Cutting planes from counting electrons and coupling spins: 7 electrons in 6 orbitals of the methyleneamidogen radical with its C–N bond stretched to 2.60 Å

The methyleneamidogen radical (CH₂N, SMILES C=[N]), with its C–N bond stretched from 1.21 to 2.60 Å. It lies in the yz plane. We keep 7 electrons in 6 localized ROHF/6-31G orbitals of the doublet, and freeze the other 8. Filled in the mean field: 1 = s(N), 2 = sp(C), 3 = px(N). Half filled: 4 = py(N). Empty: 5 = px(C), 6 = pz(N).

H = Σ h_pq E_pq + ½ Σ (pq|rs)(E_pq E_rs − δ_qr E_ps), where E_pq = a_p†a_q + b_p†b_q, and a and b annihilate up and down electrons. Our bounds are for this finite model, defined by these rounded integrals, with h_pq = h_qp, (pq|rs) = (qp|rs) = (rs|pq) and all others zero. All energies are in millihartree.
h11 = −3862, h22 = −2344, h33 = −3333, h44 = −3380, h55 = −1882, h66 = −3399, h12 = −51, h16 = 87, h26 = 262, h35 = 84
(11|11) = 685, (11|22) = 257, (11|33) = 653, (11|44) = 666, (11|55) = 198, (11|66) = 665, (22|22) = 626, (22|33) = 252, (22|44) = 252, (22|55) = 525, (22|66) = 294, (33|33) = 671, (33|44) = 616, (33|55) = 198, (33|66) = 616, (44|44) = 698, (44|55) = 196, (44|66) = 628, (55|55) = 607, (55|66) = 227, (66|66) = 701
(12|12) = 5, (13|13) = 134, (14|14) = 137, (15|15) = 1, (16|16) = 134, (23|23) = 2, (24|24) = 2, (25|25) = 65, (26|26) = 36, (34|34) = 34, (35|35) = 3, (36|36) = 34, (46|46) = 35, (56|56) = 4
(11|12) = −1, (11|16) = 6, (11|26) = −79, (11|35) = −29, (22|12) = 3, (22|16) = −44, (22|26) = 78, (22|35) = 13, (33|16) = −4, (33|26) = −71, (33|35) = −30, (44|16) = −4, (44|26) = −73, (44|35) = −27, (55|12) = −2, (55|16) = −29, (55|26) = 75, (55|35) = 18, (66|12) = 2, (66|16) = −11, (66|26) = −78, (66|35) = −25
(12|16) = −25, (12|26) = −2, (13|15) = −9, (13|23) = 1, (13|25) = 6, (13|36) = −4, (14|46) = −4, (15|25) = −2, (16|26) = −3, (16|35) = −3, (23|25) = 5, (23|36) = −7, (23|56) = 1, (24|46) = −7, (25|36) = −1, (25|56) = 14, (26|35) = 8, (34|45) = −2, (36|56) = −2

How far can a lower bound on the energy E of the lowest doublet be raised by linear inequalities that can be derived by hand, with no new matrix conditions? The variational 2-RDM (two-electron reduced density matrix) lower bound, or bootstrap, is a semidefinite program. Its unknowns are the one- and two-body moments (expectation values), and it minimizes ⟨H⟩ under conditions that the true state meets. The moments that it finds, the minimizer, need not be those of any state. They can be taken real, and averaged over spin rotations and the changes of orbitals' signs that leave H unchanged. For an open shell, averaging over rotations makes the program smaller but the bound weaker. We start with the sum rules ⟨N⟩ = 7, ⟨E_pq N⟩ = 7⟨E_pq⟩ and ⟨S²⟩ = ¾, and with ⟨O†O⟩ ≥ 0 for every O that removes two electrons (the P condition), adds two (Q) or moves one (G). At each step we try several further conditions, and keep the cheapest that gains at least three quarters as much as the best.

For orbital 1, say, n1 = E11, m1 = 2 − n1, q1 = n1 − 1, S1 is its spin, and z1 and s1 project on zero and single occupation. A configuration lists the number of electrons in each orbital. The upper bound comes from a trial state, here the lowest doublet eigenvector, at −13351.194. Its main configurations, with their weights rounded down, are 211111 79.2%, 221110 17.7%, 222100 1.1%, 212101 0.89%, 201112 0.60%, 121111 0.19%. Numbers are computed in floating point unless they are called proved. Proved bounds are rounded outwards. Unproved energies and gains can be off by 1 in their last digit, as we round them so that they add up. Working uses the printed numbers, an expectation value given without working uses the unrounded moments, and a 0 may be a small number rounded.

Step 1. P, Q and G give −13360.113, which leaves a gap of 8.919. We show a few of the moments, rounded, in units of 10⁻⁴. We mostly pick ones that differ a lot from the trial state's, or that a test below depends on.
moment | meaning | trial state | minimizer
s2 | sp(C) singly occupied | 8026 | 7085
s6 | pz(N) singly occupied | 8045 | 7458
S2·S4 | spin correlation of sp(C) and py(N) | −3111 | −2098
S2·S6 | spin correlation of sp(C) and pz(N) | −3751 | −4839
S3·S5 | spin correlation of px(N) and px(C) | −4254 | −2397
S4·S6 | spin correlation of py(N) and pz(N) | 1984 | 1950
E62 | an electron from sp(C) to pz(N) | −3768 | −4280
Against the trial state, the minimizer changes the terms of H that move no electrons by +13.38. Among the others, it saves most on moving an electron from sp(C) to pz(N) (−17.06).

To find the numbered tests, we scan thousands of simple inequalities at the minimizer, and pick a few that it breaks, favouring short ones with a large estimated gain.

(1) The spin of sp(C) can't pair fully with px(N), py(N) and pz(N) at once. They have spin j ≤ 3/2, and its product with a spin ½ is at least −(j + 1)/2. So S2·(S3 + S4 + S6) ≥ −(5/4) s2.
⟨(5/4) s2 + S2·S3 + S2·S4 + S2·S6⟩ = (5/4)(7085) + (−3019) + (−2098) + (−4839) ≈ −1100, which is impossible. The trial state gives 65.

(2) W = 3 S2·S6 − 5 S2·S5 vanishes unless sp(C) has an unpaired electron. If only orbital 6 has one too, W ≥ −9/4, and if only 5 has, W ≥ −5/4. If both have, W is −½ in the quartet and −3 or 4 in the doublets. So W ≥ −3 s2.
⟨3 s2 + 3 S2·S6 − 5 S2·S5⟩ = 3(7085) + 3(−4839) − 5(1814) = −2332, which is impossible. The trial state gives 2953. Mixing in 2332/5285 ≈ 44% of the trial state would repair it, so alone it can close at most that much of the gap.

(3) The spin of py(N) can couple to pz(N) only while that holds one electron, and S4·S6 is −¾ in a singlet and ¼ in a triplet. So S4·S6 ≤ ¼ s6.
⟨¼ s6 − S4·S6⟩ = ¼(7458) − 1950 = −85.5, which is impossible. The trial state gives 27.2. So alone it can close at most 85.5/112.7 ≈ 76% of the gap.

A condition's cost is its number of Lagrange multipliers: one for an equation or inequality, and r(r + 1)/2 for each spin block with r rows, which makes 2034 for P, Q and G. Its gain is the rise in the bound when we add it and solve again.
condition | cost | gain
(1) alone | 1 | 0.223
(2) alone | 1 | 0.894
(3) alone | 1 | 0.314
(1), (2) and (3) | 3 | 1.257
(3) for every choice of orbitals | 30 | 0.635
(2) for every choice of orbitals | 120 | 0.952
We keep (1), (2) and (3), and the gap falls to 7.662.

Step 2.
moment | meaning | trial state | minimizer
q2q3 | excess electrons in sp(C) times excess electrons in px(N) | 107 | 613
q3q5 | excess electrons in px(N) times excess electrons in px(C) | −211 | −588
S2·S4 | spin correlation of sp(C) and py(N) | −3111 | −1810
S5·S6 | spin correlation of px(C) and pz(N) | −3288 | −4054
E62E53 | electrons from sp(C) to pz(N) and from px(N) to px(C) | −1281 | −4947

(4) An orbital that is empty or doubly occupied acts as a spin ½ (Anderson's pseudospin), which adding a pair flips. W = ¼[(n2 − 1)(n3 − 1) + (E23² + E32²)] is a product of the pseudospins of sp(C) and px(N). It is ¼ or −¾ if neither is singly occupied, and otherwise 0. So W ≤ ¼(1 − s3).
⟨¼(1 − s3) − W⟩ = ⟨¼ − ¼ s3 − ¼ q2q3 − ½ E32²⟩ = 2500 − ¼(9514) − ¼(613) − ½(83) ≈ −73, which is impossible. The trial state gives 24.3. So alone it can close at most 73/97.3 ≈ 75% of the gap.

(5) X = −q3 − q5, or 2 less the electrons in px(N) and px(C), takes integer values, so X² ≥ X.
⟨X⟩ = ⟨−q3 − q5⟩ = −390 − (−788) = 398
⟨X²⟩ = ⟨2 − s3 − s5 + 2 q3q5⟩ = 20000 − 9514 − 9152 + 2(−588) = 158
⟨½X(X − 1)⟩ = ½(158) − ½(398) = −120, which is impossible. The trial state gives 3.7.

(6) An odd number of electrons in sp(C), px(C) and pz(N) leaves a net spin. With Y = q2 + q5 + q6 and T = S2 + S5 + S6, Y + 2Tz is odd, so its square is at least 1, and averaging over rotations gives 3Y² + 4T² ≥ 3.
⟨Y²⟩ = ⟨3 − s2 − s5 − s6 + 2 q2q5 + 2 q2q6 + 2 q5q6⟩ = 30000 − 7100 − 9152 − 7652 + 2(−961) + 2(−2504) + 2(693) = 552
⟨T²⟩ = ⟨¾ s2 + ¾ s5 + ¾ s6 + 2 S2·S5 + 2 S2·S6 + 2 S5·S6⟩ = ¾(7100) + ¾(9152) + ¾(7652) + 2(1773) + 2(−4145) + 2(−4054) = 5076
⟨3Y² + 4T² − 3⟩ = 3(552) + 4(5076) − 30000 = −8040, which is impossible. The trial state gives 7799. So alone it can close at most 8040/15839 ≈ 51% of the gap.

condition | cost | gain
(4) alone | 1 | 0.239
(5) alone | 1 | 0.158
(6) alone | 1 | 0.307
(4), (5) and (6) | 3 | 0.541
(5) for every choice of orbitals | 15 | 0.158
(6) for every choice of orbitals | 20 | 0.307
(4) for every choice of orbitals | 30 | 0.250
We keep (4), (5) and (6), and the gap falls to 7.121.

Step 3.
moment | meaning | trial state | minimizer
q2q6 | excess electrons in sp(C) times excess electrons in pz(N) | −1943 | −2404
q5q6 | excess electrons in px(C) times excess electrons in pz(N) | 106 | 585
S2·S4 | spin correlation of sp(C) and py(N) | −3111 | −2070
S4·S5 | spin correlation of py(N) and px(C) | −4214 | −4803
E62E53 | electrons from sp(C) to pz(N) and from px(N) to px(C) | −1281 | −4640

(7) While px(C) holds one electron, the other orbitals have spin 0 or 1, to make ½ in all. Then S5·S = ½(S² + S5² − (S − S5)²) is ¾ or −¼. So S5·S ≥ −¼ s5.
⟨S5·S⟩ = ⟨¾ s5 + S1·S5 + S2·S5 + S3·S5 + S4·S5 + S5·S6⟩ = ¾(9264) + 4 + 1820 + (−3758) + (−4803) + (−3145) = −2934
⟨¼ s5 + S5·S⟩ = ¼(9264) + (−2934) = −618, which is impossible. The trial state gives 8.1.

(8) An odd number of electrons in s(N) and sp(C) leaves a net spin. With Y = m1 − q2 − 2 q6 and T = S1 + S2, Y + 2Tz is odd, so 3Y² + 4T² ≥ 3.
⟨Y²⟩ = ⟨5 + m1 + 2 z1 − s2 − 4 s6 − 2 m1q2 − 4 m1q6 + 4 q2q6⟩ = 50000 + 71 + 2(22) − 7224 − 4(7677) − 2(51) − 4(39) + 4(−2404) = 2309
⟨T²⟩ = ⟨¾ s1 + ¾ s2 + 2 S1·S2⟩ = ¾(26) + ¾(7224) + 2(−1) = 5435.5
⟨3Y² + 4T² − 3⟩ = 3(2309) + 4(5435.5) − 30000 = −1331, which is impossible. The trial state gives 45.

(9) Let F be the part of H on sp(C), px(C) and pz(N), with the mean field of electrons outside (2 in orbital 1, 1 in orbital 3, 1 in orbital 4), which makes h22 = −1333, h55 = −1094.5, h66 = −993.5, h25 = 0, h26 = −8 and h56 = 0.
Diagonalizing it for each number of electrons and spin that can occur there, and rounding down to eighths, shows that F is at least: (0, 0) 0, (1, ½) −1333.25, (2, 0) −2135.125, (2, 1) −2068.5, (3, ½) −2512.125, (3, 3/2) −2480, (4, 0) −2366.25, (4, 1) −2398.625, (5, ½) −1881.5, (6, 0) −934.
With X = n2 + n5 + n6 − 3 and T = S2 + S5 + S6, it follows that F ≥ L = −2459.125 − 116 X + 208 X² − 71 T². This is a subsystem constraint.
As plain numbers, the minimizer has ⟨F⟩ = −2496.86, ⟨X⟩ = −0.033, ⟨X²⟩ = 0.0542 and ⟨T²⟩ = 0.7094, so ⟨F − L⟩ = −2496.86 + 2459.125 + 116(−0.033) − 208(0.0542) + 71(0.7094) ≈ −2.47, which is impossible. The trial state gives 16.84. So alone it can close at most 2.47/19.31 ≈ 13% of the gap.

condition | cost | gain
(7) alone | 1 | 0.471
(8) alone | 1 | 0.148
(9) alone | 1 | 0.062
(7) for every choice of orbitals | 6 | 0.471
(8) for every choice of orbitals | 60 | 0.202
We keep (7) alone, and the gap falls to 6.650.

In one more step we solve with 5 conditions, but the one that we would keep narrows the gap by under 1%. We stop without it.

Erdahl's T1 condition is ⟨O†O + OO†⟩ ≥ 0 for any sum O of products of three annihilators. The three-body terms cancel. T2 is like T1, but for products of a creator followed by two annihilators. T2′ extends T2 by letting each of its two squares add its own single annihilators, on any of the same orbitals, to O.
These three additions cost 7, and close 25% of the gap. Leaving out each addition in turn would lose 1.831, 0.389 and 0.471. For comparison, P, Q and G would leave 2.694 with all of T1 at a cost of 2695, or 0.239 with all of T2′ at a cost of 30201. On top of all of T2′, our inequalities would add next to nothing.

For the member of the multiplet with Sz = S, which S₊ annihilates, instead of the average over rotations, P, Q and G alone would cost 5772 and leave an energy gap of 4.720.

For the conditions that we kept, the Lagrange multipliers write H as a constant plus terms with nonnegative expectation values (a sum-of-squares certificate, too long to print). Rounding them and the trial state, checking in exact arithmetic and rounding the result outwards proves −13357.845 ≤ E ≤ −13351.193.
Evaluating the certificate in the trial state shows where the remaining gap is, rounded so as to add up: 0.216 in P, 0.601 in Q, 3.372 in G, 1.982 in (1), (2) and (3), 0.457 in (4), (5) and (6) and 0.022 in (7).